Bounds on the magnetization curve of the spin-1/2 Heisenberg antiferromagnet on the bilayer breathing kagome lattice, J = (1, 1/2, 3/4)

Spins 1/2 sit on the infinite bilayer breathing kagome lattice. Its 2D cell has six sites (A1 to A6), and A2(1,−1) is A2 shifted by (1,−1) cells. Each cell's 15 bonds form three symmetry classes:
class 1, J₁ = 1: A1–A2, A1–A3, A2–A3, A4–A5, A4–A6, A5–A6 (in a layer, making triangles)
class 2, J₂ = 1/2: A1–A2(1,−1), A1–A3(0,−1), A2–A3(−1,0), A4–A5(0,−1), A4–A6(1,−1), A5–A6(1,0) (in a layer, making triangles)
class 3, J₃ = 3/4: A1–A4, A2–A6, A3–A5 (rungs, making dimers)
H = Σ J Sᵢ·Sⱼ − h Σ Sᶻᵢ counts each bond once, with ħ = 1. Bound the ground-state energy per site e at every h ≥ 0, and the field h* at which all spins become polarized.

Decimal bounds and ranges are rounded outwards (lower ends down, upper ends up). Gaps and the trial energy's size come from the rounded bounds.

Let c₁, c₂, c₃ be the mean of ⟨S·S⟩ over each class, and m that of ⟨Sᶻ⟩. Then e = c₁ + (1/2)c₂ + (3/8)c₃ − hm. A piece with total spin T has Tᶻ ≤ T, so any rising line under its levels, plotted against T, is an operator inequality in Tᶻ. Averaged over the piece's symmetry copies, it holds for these means in any state. S₁, S₂, … are a piece's spins as listed, and a sum of spins shares its letter with its quantum number.

The bond A1–A2 has levels −3/4, 1/4 at T = 0, 1, so c₁ ≥ max[−3/4, 2m − 3/4].
The bond A1–A2(1,−1) likewise gives c₂ ≥ max[−3/4, 2m − 3/4].
The bond A1–A4 likewise gives c₃ ≥ max[−3/4, 2m − 3/4].
(a) On the triangle {A1, A2, A3}, T = S₁+S₂+S₃ gives S₁·S₂ + S₁·S₃ + S₂·S₃ = (1/2)T(T+1) − 9/8. Its lowest level for each T is −3/4, 3/4 at T = 1/2, 3/2, and Tᶻ averages to 3m. So
  3c₁ ≥ max[−3/4, (9/2)m − 3/2].
(b) The triangle {A1, A3(0,−1), A2(1,−1)} has the levels of (a), and Tᶻ averages to 3m. So
  3c₂ ≥ max[−3/4, (9/2)m − 3/2].

Minimizing e under these, with c₁ ≤ 1/4, c₂ ≤ 1/4, c₃ ≤ 1/4 and |m| ≤ 1/2, gives a broken line:
h | optimal c₁, c₂, c₃ | optimal m | e ≥
0 to 3/4 | −1/4, −1/4, −3/4 | 0 | −21/32
3/4 to 3 | −1/4, −1/4, −5/12 | 1/6 | −17/32 − (1/6)h
above 3 | 1/4, 1/4, 1/4 | 1/2 | 15/32 − (1/2)h
As e is concave in h, and its slope is at least −1/2, only the corners need proof, each by a positive combination of the inequalities:
  h = 0: e = (3/8)c₃ + c₁ + (1/2)c₂ ≥ −9/32 − 1/4 − 1/8 = −21/32
  h = 3/4: e = (3/8)(c₃ − 2m) + c₁ + (1/2)c₂ ≥ −9/32 − 1/4 − 1/8 = −21/32
  h = 3: e = (3/8)(c₃ − 2m) + (1/2)(2c₁ − 3m) + (1/4)(2c₂ − 3m) ≥ −9/32 − 1/2 − 1/4 = −33/32

Trial states give upper bounds. In the cone state the spins have azimuth 0° at A1, 120° at A2, 240° at A3, 180° at A4, 60° at A5, 300° at A6 in every cell, and one polar angle θ. So e ≤ −(9/32) sin²θ + (15/32) cos²θ − (1/2)h cos θ, which is least at cos θ = (1/3)h, up to 1.
State 1 has each class-3 bond at its lowest level with T = Tᶻ = 0: c₁ = 0, c₂ = 0, c₃ = −3/4 and m = 0, so e ≤ −9/32.
State 2 has each class-1 triangle at its lowest level with T = Tᶻ = 1/2, shared equally by its sites: c₁ = −1/4, c₂ = 1/36, c₃ = 1/36 and m = 1/6, so e ≤ −65/288 − (1/6)h.
State 3 has all spins up: c₁ = 1/4, c₂ = 1/4, c₃ = 1/4 and m = 1/2, so e ≤ 15/32 − (1/2)h.

The pieces are added one at a time below. Gaps are relative to 0.281, the size of the trial energy at h = 0. The last column is what the inequalities allow once e is at most the trial energy, before that is rounded.
h | e ≥ from bonds | with (a) | with (b) | e ≤ | gap | m over its saturated value
0 | −1.407 | −0.907 | −0.657 | −0.281 (state 1) | 134% | ≤ 0.50
0.5 | −1.407 | −0.907 | −0.657 | −0.309 (state 2) | 124% | ≤ 0.58
1 | −1.407 | −0.907 | −0.698 | −0.392 (state 2) | 109% | ≤ 0.64
1.5 | −1.407 | −0.907 | −0.782 | −0.475 (state 2) | 109% | ≤ 0.75
2 | −1.407 | −0.948 | −0.865 | −0.614 (cone) | 89% | ≤ 0.84
2.5 | −1.407 | −1.032 | −0.948 | −0.802 (cone) | 52% | 0.16 to 0.92

Above h = 3 the lower bound equals the polarized state's energy, so h* ≤ 3. The cone is lower than that state up to h = 3. So h* = 3 exactly.